Temple's inequality for the Bose–Hubbard model on a star with five arms

The bonds ⟨ij⟩ are 1–2, 1–3, 1–4, 1–5, 1–6. N bosons have H = −Σ t(bᵢ†bⱼ + bⱼ†bᵢ) + Σ U nᵢ(nᵢ − 1)/2. Enclose the lowest eigenvalue E₀ for
  (a) N = 3; t = 3; U = 2
  (b) N = 3; t = 3; U = −1
  (c) N = 3; t = 2; U = 1 on site 1 and 12 elsewhere

Bounds on energies and overlaps are rounded outwards (lower ones down, upper ones up). Percentages come from the rounded numbers as printed.

(a) Use the symmetric wavefunction ψ of the N positions, labelled by the sites' occupations. A hop from a site with n bosons then carries a factor n. No off-diagonal element is positive, so by Perron–Frobenius some ground state is nonnegative and has every symmetry. Up to the site permutations (2 3 4 5 6) and (2 3), the amplitudes (with their weights) are ψ₁ on 300000 (1), ψ₂ on 210000 (15), ψ₃ on 120000 (15), ψ₄ on 111000 (60), ψ₅ on 030000 (5), ψ₆ on 021000 (60), ψ₇ on 011100 (60). The weight w counts the configurations that share an amplitude, times N!/Π nᵢ!. H is symmetric for the squared norm Σ wψ², and ⟨H⟩ = Σ wψ(Hψ)/Σ wψ². On the amplitudes, H acts as
  (Hψ)₁ = 6ψ₁ − 45ψ₂
  (Hψ)₂ = −3ψ₁ + 2ψ₂ − 6ψ₃ − 24ψ₄
  (Hψ)₃ = −6ψ₂ + 2ψ₃ − 3ψ₅ − 12ψ₆
  (Hψ)₄ = −6ψ₂ − 6ψ₆ − 9ψ₇
  (Hψ)₅ = −9ψ₃ + 6ψ₅
  (Hψ)₆ = −3ψ₃ − 6ψ₄ + 2ψ₆
  (Hψ)₇ = −9ψ₄

Delete row and column 4. What is left maps (5, 2, 2, 1, 1, 1) to (−60, −23, −23, −12, −4, 0), so none of its levels is below the smallest entry-by-entry ratio of the second vector to the first (Barta). By interlacing, the second level of these equations is at least β = −12. Then ⟨(H − E₀)(H − β)⟩ ≥ 0 gives E₀ ≥ ⟨H⟩ − σ²/(β − ⟨H⟩), for a state of variance σ² with ⟨H⟩ < β (Temple), while E₀ ≤ ⟨H⟩.

ψ = (4, 2, 1, 1, 0, 0, 1) has Hψ = (−66, −38, −10, −21, −9, −9, −9), and
  ⟨ψ|ψ⟩ = 16 + 60 + 15 + 60 + 60 = 211
  ⟨ψ|Hψ⟩ = −264 − 1140 − 150 − 1260 − 540 = −3354
  ⟨Hψ|Hψ⟩ = 4356 + 21660 + 1500 + 26460 + 405 + 4860 + 4860 = 64101
So ⟨H⟩ = −3354/211 ≤ −15.8957 and σ² = 64101/211 − (3354/211)² ≈ 51.1218. In terms of the three sums, Temple's bound is (β⟨ψ|Hψ⟩ − ⟨Hψ|Hψ⟩)/(β⟨ψ|ψ⟩ − ⟨ψ|Hψ⟩), so E₀ ≥ [−12·(−3354) − 64101]/[−12·211 + 3354] = −7951/274 ≥ −29.0183.

ψ = (15, 8, 4, 4, 1, 2, 2) has Hψ = (−270, −149, −67, −78, −30, −32, −36), and
  ⟨ψ|ψ⟩ = 225 + 960 + 240 + 960 + 5 + 240 + 240 = 2870
  ⟨ψ|Hψ⟩ = −4050 − 17880 − 4020 − 18720 − 150 − 3840 − 4320 = −52980
  ⟨Hψ|Hψ⟩ = 72900 + 333015 + 67335 + 365040 + 4500 + 61440 + 77760 = 981990
So ⟨H⟩ = −52980/2870 = −5298/287 ≤ −18.4599 and σ² = 981990/2870 − (52980/2870)² ≈ 1.3878. Then E₀ ≥ [−12·(−52980) − 981990]/[−12·2870 + 52980] = −3847/206 ≥ −18.6748. This state's squared overlap with the ground state is at least (β − ⟨H⟩)/(β − E₀) (Eckart), and so by the lower bound at least 0.967.

Hence −18.6748 ≤ E₀ ≤ −18.4599, a gap of 1.2% of the trial energy's depth below the best unsymmetrized configuration (at 0). Numerically (uncertified) E₀ ≈ −18.5232, so the lower bound has 71% of the slack.

(b) Now
  (Hψ)₁ = −3ψ₁ − 45ψ₂
  (Hψ)₂ = −3ψ₁ − ψ₂ − 6ψ₃ − 24ψ₄
  (Hψ)₃ = −6ψ₂ − ψ₃ − 3ψ₅ − 12ψ₆
  (Hψ)₄ = −6ψ₂ − 6ψ₆ − 9ψ₇
  (Hψ)₅ = −9ψ₃ − 3ψ₅
  (Hψ)₆ = −3ψ₃ − 6ψ₄ − ψ₆
  (Hψ)₇ = −9ψ₄

Delete row and column 2. What is left maps (1, 4, 4, 4, 3, 3) to (−3, −52, −45, −48, −39, −36), so β = −13.

ψ = (4, 2, 1, 1, 0, 0, 0) has Hψ = (−102, −44, −13, −12, −9, −9, −9), and
  ⟨ψ|ψ⟩ = 16 + 60 + 15 + 60 = 151
  ⟨ψ|Hψ⟩ = −408 − 1320 − 195 − 720 = −2643
  ⟨Hψ|Hψ⟩ = 10404 + 29040 + 2535 + 8640 + 405 + 4860 + 4860 = 60744
So ⟨H⟩ = −2643/151 ≤ −17.5033 and σ² = 60744/151 − (2643/151)² ≈ 95.9122. Then E₀ ≥ [−13·(−2643) − 60744]/[−13·151 + 2643] = −5277/136 ≥ −38.8015.

ψ = (12, 5, 2, 2, 1, 1, 1) has Hψ = (−261, −101, −47, −45, −21, −19, −18), and
  ⟨ψ|ψ⟩ = 144 + 375 + 60 + 240 + 5 + 60 + 60 = 944
  ⟨ψ|Hψ⟩ = −3132 − 7575 − 1410 − 5400 − 105 − 1140 − 1080 = −19842
  ⟨Hψ|Hψ⟩ = 68121 + 153015 + 33135 + 121500 + 2205 + 21660 + 19440 = 419076
So ⟨H⟩ = −19842/944 = −9921/472 ≤ −21.0190 and σ² = 419076/944 − (19842/944)² ≈ 2.1352. Then E₀ ≥ [−13·(−19842) − 419076]/[−13·944 + 19842] ≥ −21.2854. This state's squared overlap with the ground state is at least 0.967.

Hence −21.2854 ≤ E₀ ≤ −21.0190, a gap of 1.5% of the trial energy's depth below the best unsymmetrized configuration (at −3). Numerically E₀ ≈ −21.0822, so the lower bound has 76% of the slack.

(c) Now
  (Hψ)₁ = 3ψ₁ − 30ψ₂
  (Hψ)₂ = −2ψ₁ + ψ₂ − 4ψ₃ − 16ψ₄
  (Hψ)₃ = −4ψ₂ + 12ψ₃ − 2ψ₅ − 8ψ₆
  (Hψ)₄ = −4ψ₂ − 4ψ₆ − 6ψ₇
  (Hψ)₅ = −6ψ₃ + 36ψ₅
  (Hψ)₆ = −2ψ₃ − 4ψ₄ + 12ψ₆
  (Hψ)₇ = −6ψ₄

Delete row and column 2. What is left maps (1, 1, 4, 1, 1, 4) to (3, 2, −28, 30, −6, −24), so β = −7.

ψ = (4, 2, 0, 1, 0, 0, 1) has Hψ = (−48, −22, −8, −14, 0, −4, −6), and
  ⟨ψ|ψ⟩ = 16 + 60 + 60 + 60 = 196
  ⟨ψ|Hψ⟩ = −192 − 660 − 840 − 360 = −2052
  ⟨Hψ|Hψ⟩ = 2304 + 7260 + 960 + 11760 + 960 + 2160 = 25404
So ⟨H⟩ = −2052/196 = −513/49 ≤ −10.4693 and σ² = 25404/196 − (2052/196)² ≈ 20.0042. Then E₀ ≥ [−7·(−2052) − 25404]/[−7·196 + 2052] = −276/17 ≥ −16.2353.

ψ = (16, 8, 2, 4, 0, 1, 2) has Hψ = (−192, −96, −16, −48, −12, −8, −24), and
  ⟨ψ|ψ⟩ = 256 + 960 + 60 + 960 + 60 + 240 = 2536
  ⟨ψ|Hψ⟩ = −3072 − 11520 − 480 − 11520 − 480 − 2880 = −29952
  ⟨Hψ|Hψ⟩ = 36864 + 138240 + 3840 + 138240 + 720 + 3840 + 34560 = 356304
So ⟨H⟩ = −29952/2536 = −3744/317 ≤ −11.8107 and σ² = 356304/2536 − (29952/2536)² ≈ 1.0052. Then E₀ ≥ [−7·(−29952) − 356304]/[−7·2536 + 29952] = −3666/305 ≥ −12.0197. This state's squared overlap with the ground state is at least 0.958.

Hence −12.0197 ≤ E₀ ≤ −11.8107, a gap of 1.8% of the trial energy's depth below the best unsymmetrized configuration (at 0). Numerically E₀ ≈ −11.8503, so the lower bound has 81% of the slack.